Rabi model: bounds on ⟨σz⟩

A doublet (σz = ±1, σ₊ = σ₋† = |↑⟩⟨↓|) couples to an untruncated oscillator a. In units of a's quantum,
H = a†a + 2.5σz + 0.4(a + a†)(σ₊ + σ₋).
Enclose ⟨σz⟩ in the lowest of the states that H connects to |0,↓⟩ (no quanta).

Bounds, which may include a small safety margin, are rounded outwards (lower ones down, upper ones up), and pivots are rounded down. Widths come from the printed numbers.

aσ₊ annihilates |0,↓⟩, and a†σ₊ and a†σ₋ alternately generate |0,↓⟩, |1,↑⟩, |2,↓⟩, |3,↑⟩, |4,↓⟩, …. In this chain d(n) = ⟨n|H|n⟩ and β(n) = ⟨n−1|H|n⟩², counting sites from 0.
|2j,↓⟩: d(2j) = 2j − 2.5, β(2j) = 0.16(2j).
|2j+1,↑⟩: d(2j+1) = (2j+1) + 2.5 = 2j + 3.5, β(2j+1) = 0.16(2j+1).
Thus d = −2.5, 3.5, −0.5, 5.5, 1.5, 7.5, 3.5, 9.5, … and β = 0, 0.16, 0.32, 0.48, 0.64, 0.8, 0.96, 1.12, ….

The lowest state is a trial state for H + εσz, whose lowest level therefore obeys E(ε) ≤ E(0) + ε⟨σz⟩. So E(0) is needed from above, and E(±ε) from below. The state ψ = (100, −7, 2) has Σψ² = 10053 and Σdψ² = −25000 + 171.5 − 2 = −24830.5, and the links subtract 2(700√0.16 + 14√0.32) ≥ 575.8, so ⟨H⟩ ≤ (−24830.5 − 575.8)/10053 ≤ −2.5272. Its own value of σz, (−10000 + 49 − 4)/10053 ≈ −0.990, is no bound.

For ε = 0.05, d(2j) = 2j − 2.55 and d(2j+1) = 2j + 3.55. For any weight q > 0, a link can lower the energy by at most qψ(n)² + (β/q)ψ(n−1)², by a completed square. So H ≥ diag R, with R(n) = d(n) − q(n) − β(n+1)/q(n+1) and q(0) = 0. The weights q(2j) = 0.8(2j) and q(2j+1) = 0.8(2j+1) give
R(2j) = 2j − 2.55 − 0.8(2j) − 0.2 = 0.4j − 2.75,
R(2j+1) = 2j + 3.55 − 0.8(2j+1) − 0.2 = 0.4j + 2.55.
Beyond site 3, R(n) ≥ R(4) = −1.95 ≥ x = −2.577, so there the pivots of H − x, eliminated inwards by p(n) = d(n) − x − β(n+1)/p(n+1), are at least q(n). From q(4) = 3.2, rounding down:
p(3): 8.127 − 0.64/3.2 → 7.927
p(2): 2.027 − 0.48/7.927 → 1.9664
p(1): 6.127 − 0.32/1.9664 → 5.9642
p(0): 0.027 − 0.16/5.9642 → 0.0001
All are positive, so E(0.05) ≥ −2.577.

For ε = −0.05, d(2j) = 2j − 2.45 and d(2j+1) = 2j + 3.45. The same q gives R(2j) = 0.4j − 2.65 and R(2j+1) = 0.4j + 2.45. Beyond site 3, R(n) ≥ R(4) = −1.85 ≥ x = −2.4779, and from q(4) = 3.2:
p(3): 7.9279 − 0.64/3.2 → 7.7279
p(2): 2.0279 − 0.48/7.7279 → 1.9657
p(1): 5.9279 − 0.32/1.9657 → 5.7651
p(0): 0.0279 − 0.16/5.7651 → 0.0001
So E(−0.05) ≥ −2.4779.

Hence ⟨σz⟩ ≥ (−2.577 + 2.5272)/0.05 = −0.996 and ⟨σz⟩ ≤ (−2.5272 + 2.4779)/0.05 = −0.986. With more digits in the energies:
last site kept | ε | lower | upper | width/range of σz
1 | ±0.1 | −1.001 | −0.981 | 0.010
1 | ±0.01 | −1.09 | −0.89 | 0.10
1 | ±0.001 | −1.90 | −0.08 | 0.91
3 | ±0.1 | −0.99105 | −0.99040 | 3.3e-4
3 | ±0.01 | −0.99083 | −0.99064 | 9.5e-5
3 | ±0.001 | −0.9914 | −0.9901 | 6.5e-4
5 | ±0.1 | −0.99104 | −0.99041 | 3.2e-4
5 | ±0.01 | −0.990768 | −0.990704 | 3.2e-5
5 | ±0.001 | −0.9907399 | −0.9907330 | 3.5e-6

The curvature −E″(0) ≈ 0.0063 adds about 0.0063|ε| to the width at small ε, while errors in the energies are divided by |ε|. From the row with last site 5 and ε = ±0.001, −0.9907399 ≤ ⟨σz⟩ ≤ −0.9907330.